The saturation field of the Hubbard model on the chain

Spin-½ electrons move on an infinite one-dimensional lattice. The bonds are j–(j+1). Each site has two bonds.

  H = −Σ_bonds t T_ij + Σ_sites (U/2) q_i²,

with T_ij = Σ_σ (c†_iσ c_jσ + h.c.) and q_i = n_i − 1. Here t = 1 and U = 1. There is n = 1 electron per site. A field adds −ω times the total Sᶻ. What is the least ω = ω_c at which the state with all spins up is a ground state?

Bounds are rounded outwards (lower ones down, upper ones up), and Lanczos's values of Δ up. Percentages come from the printed bounds.

A lower bound on ω_c. The polarized state cannot hop, and is an eigenstate of H with energy 0 per site. If one flipped spin changes H by Δ, a dilute gas of them wins for ω < −Δ. Apply S⁻_i, summed over the cells R with phase exp(ikR) at k = π. Lanczos's recursion from this state has the diagonal elements 0, 1, 1, 1, 1 and squared couplings 8, 4, 4, 4. Two vectors give Δ = 0.5 − √(0.25 + 8) ≤ −2.3722, and further ones −2.8482, −3.0000 and −3.0615.
A larger basis has every configuration, up to translation, that H reaches in a few steps from a flip within one site. With 25 of them, the lowest Δ is about 0.000 at k = 0, −0.439 at π/6, −1.236 at π/3, −2.000 at π/2, −2.605 at 2π/3, −2.990 at 5π/6 and −3.122 at π. At k = π the proved bounds are:
steps | configurations | ω_c is at least
1 | 3 | 2.3722
2 | 5 | 2.8482
3 | 7 | 3.0000
4 | 9 | 3.0615
6 | 13 | 3.1047
9 | 19 | 3.1194
12 | 25 | 3.1223
The flip can also fall apart. A hole at k = π changes H by at most −1.5000, and a distant down electron at k = 0 by at most −1.5000, so ω_c ≥ 3, which is no better.

An upper bound. Spread the terms of one cell of H − ωSᶻ over equivalent places in a cluster operator h. The whole is then a positive sum of symmetric copies of h, so if all spins up is lowest in each, it is an exact ground state. The table has the least ω for which this was proved, with each type of term's total shared equally and with the shares optimized.
row | sites | bonds | equal weights | optimized | excess over 3.1223 | seconds
(a) | 0 1 | 1 | 3.532 | 3.532 | 13% | <0.1
(b) | 0 1 2 | 2 | 3.658 | 3.373 | 8.0% | <0.1
(c) | 0 1 2 3 | 3 | 3.660 | 3.293 | 5.5% | 0.1
(d) | 0 1 2 3 4 | 4 | 3.629 | 3.246 | 4.0% | 0.3
(e) | 0 1 2 3 4 5 | 5 | 3.591 | 3.216 | 3.0% | 0.7
(f) | 0 1 2 3 4 5 6 | 6 | 3.553 | 3.194 | 2.3% | 2

Row (a), with sites numbered from 1 as listed, has bonds 12. At ω = 3.54, take
  h = −T_12 + 0.5(q_1² + q_2²)/2 − 3.54(Sᶻ_1 + Sᶻ_2)/2.
All spins up has −1.77. With Sᶻ lower by ½, 1, 3/2, … the lowest levels exceed that by about 0.14, 0.004, 1.91, 3.54. So ω_c ≤ 3.54. The table's 3.532 has a separate certificate, not shown, with less rounded coefficients.

Row (b) has bonds 12 23. At ω = 3.38, take
  h = −(T_12 + T_23)/2 + 0.157(q_1² + q_3²)/2 + 0.343 q_2² − 1.691(Sᶻ_1 + Sᶻ_3)/2 − 1.689 Sᶻ_2.
All spins up has −1.69. The levels exceed that by about 0.06, 0.003, 0.45, 0.82, 2.25, 3.38. So ω_c ≤ 3.38. The table's 3.373 has a separate certificate.

Row (d) has bonds 12 23 34 45. At ω = 3.25, take
  h = −0.278(T_12 + T_45)/2 − 0.722(T_23 + T_34)/2 + 0.019(q_1² + q_5²)/2 + 0.269(q_2² + q_4²)/2 + 0.212 q_3² − 0.454(Sᶻ_1 + Sᶻ_5)/2 − 1.624(Sᶻ_2 + Sᶻ_4)/2 − 1.172 Sᶻ_3.
All spins up has −1.625. The levels exceed that by about 0.02, 0.0008, 0.07, 0.14, 0.33, 0.49, 0.99, 1.38, 2.40, 3.25. So ω_c ≤ 3.25. The table's 3.246 has a separate certificate.

Row (e) has bonds 12 23 34 45 56. At ω = 3.22, take
  h = −0.17(T_12 + T_56)/2 − 0.499(T_23 + T_45)/2 − 0.331 T_34 + 0.005(q_1² + q_6²)/2 + 0.166(q_2² + q_5²)/2 + 0.329(q_3² + q_4²)/2 − 0.276(Sᶻ_1 + Sᶻ_6)/2 − 1.078(Sᶻ_2 + Sᶻ_5)/2 − 1.866(Sᶻ_3 + Sᶻ_4)/2.
All spins up has −1.61. The levels exceed that by about 0.01, 0.0008, 0.04, 0.07, 0.17, 0.25, 0.50, 0.69, 1.17, 1.59, 2.47, 3.22. So ω_c ≤ 3.22. The table's 3.216 has a separate certificate.

Row (f) is best, and equal weights reach only 3.532. Result: 3.1223 ≤ ω_c ≤ 3.194. So no larger complex can lie more than 0.0717 per flip below the best of the trial states. The upper bound comes from row (f), by a separate certificate that is not shown.